Ground state of 21 particles with the Coulomb repulsion 1/r on a prolate spheroid

21 identical classical particles lie on the spheroid ρ² + (z/2)² = 1 (ρ is the distance from the z axis). Each of the 210 pairs adds v = 1/r, with r the straight-line distance. Enclose the lowest energy E₀ over all configurations.

Bounds are rounded outwards (lower ones down, upper ones up). Gaps come from the printed bounds, and shares of the gap are rounded so that they add up.

The tangent in r² at r = 2.9 gives v ≥ 0.51724 − 0.020502r² (rounded outwards). All points lie in a ball of squared radius 4, so Σ_pairs r² ≤ 1764, and E₀ ≥ 72.4. A regular 21-gon at ρ = 1 has the distances 0.298, 0.59, 0.868, 1.127, 1.36, 1.564, 1.732, 1.862, 1.95, 1.994. Unrounded, they give v = 3.35, 1.70, 1.15, 0.888, 0.735, 0.640, 0.577, 0.537, 0.513, 0.501, so E₀ ≤ 222.5.

The best of 600 numerical descents (point group C2), with its particles grouped by place on the meridian, and with distances and energies from the unrounded positions:
particles | ρ | z | azimuths φ (°) | nearest r | Σv within
1 | 0.104 | 1.989 | 224 | 0.725 | 0
4 | 0.56 to 0.72 | 1.38 to 1.65 | 0 94 181 261 | 0.73 to 0.88 | 5.85
3 | 0.9 to 0.94 | 0.66 to 0.87 | 50 129 325 | 0.96 to 1.07 | 2.19
1 | 0.975 | 0.443 | 204 | 1.073 | 0
3 | 0.99 to 1 | −0.21 to 0.21 | 0 87 272 | 1.04 to 1.07 | 1.92
1 | 0.975 | −0.443 | 155 | 1.073 | 0
3 | 0.9 to 0.94 | −0.87 to −0.66 | 34 230 310 | 0.96 to 1.07 | 2.19
4 | 0.56 to 0.72 | −1.65 to −1.38 | 0 98 179 265 | 0.73 to 0.88 | 5.85
1 | 0.104 | −1.989 | 135 | 0.725 | 0
Pairs between rows add 108.39. The total, verified and rounded up, gives E₀ ≤ 126.39.

Let K(x, x′) = Σ_m K_m(s, s′) cos m(φ − φ′), s being the place on the meridian. If each K_m is a positive semidefinite form in a few functions of s, then Σ_ij K, with i = j included, is a sum of squares. Subtracting it and sharing the one-body terms among the pairs gives E₀ ≥ 210 min [v − 2K(x, x′) + W(x) + W(x′)] with W = −K(x, x)/20. With functions adapted to the trial configuration above, a semidefinite program picks K at sampled positions, and the minimum is then bounded rigorously on small cells that cover all positions. Its dual, the relaxed optimum, is a pair distribution that no configuration need have. The table gives its (uncertified) particle count and mean z in zones cut midway between the rows above. Gaps are relative to 21a|v′(a)| = 22.0, with a = 0.956 the median nearest distance.
functions for m = 0, 1, … | relaxed optimum | lower bound | gap | seconds
5 3 1 | 2.14 at 1.93, 2.29 at 1.61, 4.35 at 0.78, 1.47 at 0.39, 0.55 at −0.01, 1.59 at −0.39, 4.21 at −0.8, 1.93 at −1.58, 2.47 at −1.92 | 118.84 | 34% | 4.2
7 5 3 1 | 1.76 at 1.96, 3.19 at 1.45, 3.45 at 0.76, 1.4 at 0.43, 1.38 at −0.01, 1.36 at −0.42, 3.52 at −0.76, 3.19 at −1.45, 1.75 at −1.96 | 123.87 | 11% | 7.2
10 7 6 4 2 1 | 1.41 at 1.96, 3.59 at 1.46, 2.48 at 0.9, 1.02 at 0.46, 3.88 at 0.01, 1.06 at −0.45, 2.56 at −0.89, 3.6 at −1.46, 1.4 at −1.96 | 125.91 | 2.2% | 8.1
13 11 9 8 6 4 3 1 | 0.97 at 1.99, 4.2 at 1.49, 2.75 at 0.74, 1.39 at 0.45, 2.24 at 0.02, 1.25 at −0.42, 3.06 at −0.73, 4.16 at −1.49, 0.98 at −1.99 | 126.23 | 0.73% | 11
13 12 12 11 10 8 7 5 3 1 | 1.02 at 1.98, 4.11 at 1.49, 2.87 at 0.74, 1.4 at 0.44, 2.23 at ≈0, 1.45 at −0.44, 2.82 at −0.75, 4.08 at −1.49, 1.02 at −1.98 | 126.24 | 0.68% | 20

Of the best kernel's gap of 0.15 (with shares from unrounded values), 31% is the trial's Σ_ij K, led by m = 3 (10%), m = 2 (9%) and m = 1 (5%). Passing from sampled positions to whole cells loses 33%, and the rest is pairs above the minimum.

The number n of particles with |z| < 2 cos(5π/16) ≈ 1.111 is 11 in the trial and 10.69 in the best kernel's relaxed optimum. Adding up the table's zones by their means would give 10.77, but the cut runs through a zone. Once n is fixed, pairs with two, one or no particles there can have separate minima. For n = 11 a new kernel gives 55 × 0.60116 + 110 × 0.60117 + 45 × 0.6011 ≥ 126.24. One more kernel is made for n = 0 to 10 together and one for n = 12 to 21 together (29 s in all), and each n takes the best bound from any kernel, the earlier ones included:
n | E, at least
0 to 13 | 126.24
14 to 17 | 126.25
18 to 21 | 126.26
No value of n is ruled out. In all, 126.24 ≤ E₀ ≤ 126.39, a gap of 0.68% against the tangent's 245%.